Is there a complete gap above band 2 of a rectangular lattice with plane group p2mg?

An atom in the infinite continuum has H = −∇² + V with

V = cos y − 0.6 sin x sin y − 0.8 cos 2x.

The coordinates are the phases bᵢ·r of the cell's reciprocal basis, so ∇² = ∂x² + 2∂y², with energies in units of ħ²b₁²/2m. Reciprocal vectors G = (h, j) have integer entries, and |G|² = h² + 2j². Bound Δ = min E₃(k) − max E₂(k), over the whole Brillouin zone of the primitive cell.

Bounds are rounded outwards (lower ones down, upper ones up), and squared distances are rounded up. Percentages and bounds on Δ come from the printed numbers, unless marked “before rounding” or “by slope”.

Term by term V ≥ −(1×1 + 0.6×1 + 0.8×1) = −2.4, and subdividing the cell proves V ≥ v = −1.81. Treated as separate oscillators (uncertified), the wells give Δ ≈ 1.8.

well at (in units of π) | per primitive cell | V | curvatures κ | quanta √(2κ) | lowest level
(0, 1) | 2 | −1.80 | 1.56, 3.64 | 1.77, 2.70 | 0.44

Symmetry and time reversal leave 1/4 of the zone, a quadrilateral with corners Γ = (0, 0), X = (1/2, 0), Y = (0, 1/2) and S = (1/2, 1/2), where |k|² ≤ 3/4. Plane waves up to a cutoff give upper bounds. On the rest H(k) ≥ d(G) = (|G| − |k|max)² − 1.81. If every d exceeds 2, subtracting Σ V|G⟩⟨G|V/(d − 2) over them (Schur) gives a lower matrix, whose levels below 2 are lower bounds at every k. Where a coarse search puts the edges, the two matrices give:

G² up to | waves | least d | E₂ at Y | E₃ at Y
4 | 11 | (√6 − 0.866)² − 1.81 ≈ 0.7 | ≤ 0.570, no lower bound | ≤ 0.844, no lower bound
11 | 27 | (√12 − 0.866)² − 1.81 ≈ 4.9 | [0.5160, 0.5211] | [0.7710, 0.7732]
22 | 51 | (√24 − 0.866)² − 1.81 ≈ 14.5 | [0.519155, 0.519192] | [0.772275, 0.772281]

With 51 waves, the symmetry points and corners show that Δ ≤ 0.773 − 0.519 = 0.254:

k | levels for V = 0 | lower bands, roughly | E₂ | E₃
Γ | 0, 1 (×2) | −0.32 | [0.346, 0.347] | [1.059, 1.060]
X | 1/4 (×2), 9/4 (×6) | −0.10 | [−0.099, −0.098] | [1.875, 1.876]
Y | 1/2 (×2), 3/2 (×4) | −0.15 | [0.519, 0.520] | [0.772, 0.773]
S | 3/4 (×4) | 0.07 | [0.070, 0.071] | [1.055, 1.056]

In between, use that H(k) − |k|² is affine in k. Cut the domain into six cells and freeze the two lowest states of each centre. Their top Ritz value is at least E₂ and convex in k, so the corners prove E₂ ≤ 0.638:

corners | top Ritz value there
Γ, (0, 1/4), (1/4, 1/4) | 0.404, 0.462, 0.318
Γ, X, S | 0.562, −0.058, 0.308
(0, 1/4), Y, (1/8, 3/8) | 0.470, 0.586, 0.454
(0, 1/4), (1/8, 3/8), (1/4, 1/4) | 0.488, 0.440, 0.268
(1/4, 1/4), Y, (1/4, 1/2) | 0.325, 0.638, 0.364
(1/4, 1/4), (1/4, 1/2), S | 0.316, 0.358, 0.116

For E₃, cut the domain afresh, and in each cell add to the lower matrix a large multiple of the projector on the centre's two lowest states. That has rank two, so the least eigenvalue μ is still at most E₃. For any point c, μ − |k − c|² is concave in k, so its least value at the corners bounds the whole cell. With rounded entries this gives E₃ ≥ 0.720:

corners | μ there | c | squared distance to c | least difference
Γ, (0, 1/4), (1/4, 1/4) | 1.025, 0.974, 1.128 | (0, 0.18) | 0.065, 0.010, 0.073 | 0.960
Γ, X, (1/4, 1/4) | 0.917, 1.847, 1.139 | Γ | 0, 0.250, 0.188 | 0.917
(0, 1/4), Y, (1/8, 3/8) | 0.967, 0.720, 0.876 | Y | 0.125, 0, 0.047 | 0.720
(0, 1/4), (1/8, 3/8), (1/4, 1/4) | 0.953, 0.869, 1.149 | (1/8, 3/8) | 0.047, 0, 0.047 | 0.869
(1/4, 1/4), Y, S | 1.090, 0.726, 1.021 | Y | 0.188, 0, 0.250 | 0.726
(1/4, 1/4), X, S | 1.156, 1.836, 0.903 | S | 0.188, 0.500, 0 | 0.903

Conversely, E₂ ≥ 0.519155 at Y and E₃ ≤ 0.772281 there too, so Δ ≤ 0.253126. The slack is the distance to that, as a share of its size. Now bisect the worst cell repeatedly, each half keeping its parent's bound if that is better. Here the corner values and distances aren't rounded. For comparison, the last column uses only that √(E + 1.81) has slope at most 1 in k, with at least as many cells.

cells | max E₂ ≤ | min E₃ ≥ | Δ ≥ | slack | time | Δ ≥, by slope
2 + 2 | 0.701 | 0.655 | −0.046 | 118% | 10 ms | −2.542
6 + 6 | 0.638 | 0.720 | 0.082 | 68% | 43 ms | −1.085
24 + 24 | 0.51959 | 0.77202 | 0.25243 | 0.27% | 0.2 s | −0.294
100 + 100 | 0.519192 | 0.772275 | 0.253083 | 0.017% | 0.8 s | 0.098

So 0.253083 ≤ Δ ≤ 0.253126, and the gap is complete. Before rounding, the cutoff's uncertainty in the two levels behind the upper bound makes up nearly all of this interval. Discarding the cells whose bounds rule them out puts the maximum within 0.012 of Y and the minimum within 0.0028 of Y, up to symmetry. The oscillator estimate is about 7.1 times the gap.

The same proof at other depths gives:

V scaled by | max E₂ | min E₃ | Δ
0.25 | [1.032, 1.033] | [0.786, 0.787] | [−0.247, −0.245]
0.5 | [0.912, 0.914] | [0.811, 0.812] | [−0.103, −0.100]
0.75 | [0.768, 0.770] | [0.768, 0.770] | [−0.002, 0.002]
1 | [0.519155, 0.519192] | [0.772275, 0.772281] | [0.253083, 0.253126]

The gap opens between 0.5 and 1 times this depth.